Rydberg blockade on a 22-site patch of the honeycomb lattice, at detuning Δ = 1

22 atoms sit on a triangular grid of spacing 1 (dots are empty):
 .   1   .   2   .
   .   3   4   .
 5   6   .   7   8
   .   9  10   .
11  12   .  13  14
   .  15  16   .
17  18   .  19  20
   .  21  22   .
A radius of 1.3 blockades 24 pairs: 1–3, 2–4, 3–4, 3–6, 4–7, 5–6, 6–9, 7–8, 7–10, 9–10, 9–12, 10–13, 11–12, 12–15, 13–14, 13–16, 15–16, 15–18, 16–19, 17–18, 18–21, 19–20, 19–22, 21–22. No such pair may be doubly excited. In units of half the Rabi frequency, H = −Σ σˣᵢ − Δk on the allowed configurations, where k counts excited atoms and Δ = 1. Bound the lowest energy E₀.

Bounds, including those on Hψ/ψ, ⟨k⟩ and the cliques' levels, are rounded outwards (lower ones down, upper ones up). Widths come from the printed bounds.

Keeping the blockade only inside the cliques {1,3}, {2,4}, {5,6}, {7,8}, {9,10}, {11,12}, {13,14}, {15,16}, {17,18}, {19,20}, {21,22} enlarges the space, which can only lower the energy. Each clique is then a superatom whose drive grows as √size, with lowest level −(1 + √(1 + 4×2))/2 = −2, so E₀ ≥ −11×2 = −22.

Off-diagonal elements are ≤ 0, so E₀ ≥ min Hψ/ψ for any ψ > 0 (Barta). The N(k) configurations with k excitations leave at most F(k) atoms free to be excited. Take ψ = 1ᵏ. Then Hψ/ψ (last column) is lowest for an excited set that leaves the most free:
k | N | such a set | its free atoms | F | −k − k − F ≥
0 | 1 | {} | {1…22} | 22 | −22
1 | 22 | {1} | {2,4…22} | 20 | −22
2 | 207 | {1,2} | {5…22} | 18 | −22
3 | 1098 | {1,2,5} | {7…22} | 16 | −22
4 | 3646 | {1,2,5,8} | {9…22} | 14 | −22
5 | 7962 | {1,2,5,8,11} | {9,10,13…22} | 12 | −22
6 | 11,692 | {1,2,5,7,9,11} | {13…22} | 10 | −22
7 | 11,594 | {1,2,5,7,9,11,14} | {15…22} | 8 | −22
8 | 7662 | {1,2,5,7,9,11,14,17} | {15,16,19,20,21,22} | 6 | −22
9 | 3248 | {1,2,5,7,9,11,13,15,17} | {19,20,21,22} | 4 | −22
10 | 806 | {1,2,5,7,9,11,13,15,17,20} | {21,22} | 2 | −22
11 | 90 | {1,2,5,7,9,11,13,15,17,19,21} | {} | 0 | −22
So this ψ gives E₀ ≥ −22.00. From above, ψ = 1.2ᵏ weights the rows by N×1.44ᵏ ≈ 1, 31.7, 429, 3279, 15,677, 49,299, 104,247, 148,858, 141,658, 86,473, 30,900, 4969. The unrounded weights give ⟨k⟩ ≥ 7.276, so E₀ ≤ −(1 + 2/1.2)⟨k⟩ ≤ −19.40.

Now let ψ be any function of k. Barta gives E₀ ≥ −22 if every ratio r(k) = ψ(k+1)/ψ(k) has F(k)r(k) ≤ 22 − k − k/r(k−1). Rounding each down:
  r(0) = 22/22 → 1
  r(1) = (22 − 1 − 1/1)/20 → 1
  r(2) = (22 − 2 − 2/1)/18 → 1
  r(3) = (22 − 3 − 3/1)/16 → 1
  r(4) = (22 − 4 − 4/1)/14 → 1
  r(5) = (22 − 5 − 5/1)/12 → 1
  r(6) = (22 − 6 − 6/1)/10 → 1
  r(7) = (22 − 7 − 7/1)/8 → 1
  r(8) = (22 − 8 − 8/1)/6 → 1
  r(9) = (22 − 9 − 9/1)/4 → 1
  r(10) = (22 − 10 − 10/1)/2 → 1
and finally 22 − 11 − 11/1 ≈ 0 ≥ 0. This is a tridiagonal eigenproblem with squared off-diagonals (k+1)F(k) = 22, 40, 54, 64, 70, 72, 70, 64, 54, 40, 22. Rayleigh's upper bound replaces F(k) by its mean (k+1)N(k+1)/N(k), giving 22, 2²×207/22 ≈ 37.6, 3²×1098/207 ≈ 47.7, 4²×3646/1098 ≈ 53.1, 5²×7962/3646 ≈ 54.6, 6²×11692/7962 ≈ 52.9, 7²×11594/11692 ≈ 48.6, 8²×7662/11594 ≈ 42.3, 9²×3248/7662 ≈ 34.3, 10²×806/3248 ≈ 24.8, 11²×90/806 ≈ 13.5.

Barta's and Rayleigh's bounds, each optimized separately, with parameters counted after symmetry and widths relative to the 9.1544 that driving provably gains below −11:
  ψ(k), from the two tridiagonal eigenvalues (11 parameters): [−22.0000, −19.4277], 28%
  a factor per excited atom (11 parameters, 0.3 s): [−22.0000, −20.0551], 21%
  × a function of k (21 parameters, 0.8 s): [−21.8766, −20.0572], 20%
  × a factor per free atom (28 parameters, 1 s): [−20.8516, −20.1395], 7.8%
  × pair factors at distance 2 in the blockade graph (46 parameters, 4 s): [−20.5846, −20.1426], 4.8%
  eigenvector (all 48,028 configurations, 0.3 s): [−20.1545, −20.1544]

Eigenvectors also give E₀ ≥ −18.3771 at Δ = 0.75 and −22.0585 at 1.25. By concavity in Δ, the ground state's ⟨k⟩ lies between 4(20.1544 − 18.3771) = 7.1092 and 4(22.0585 − 20.1544) = 7.6164.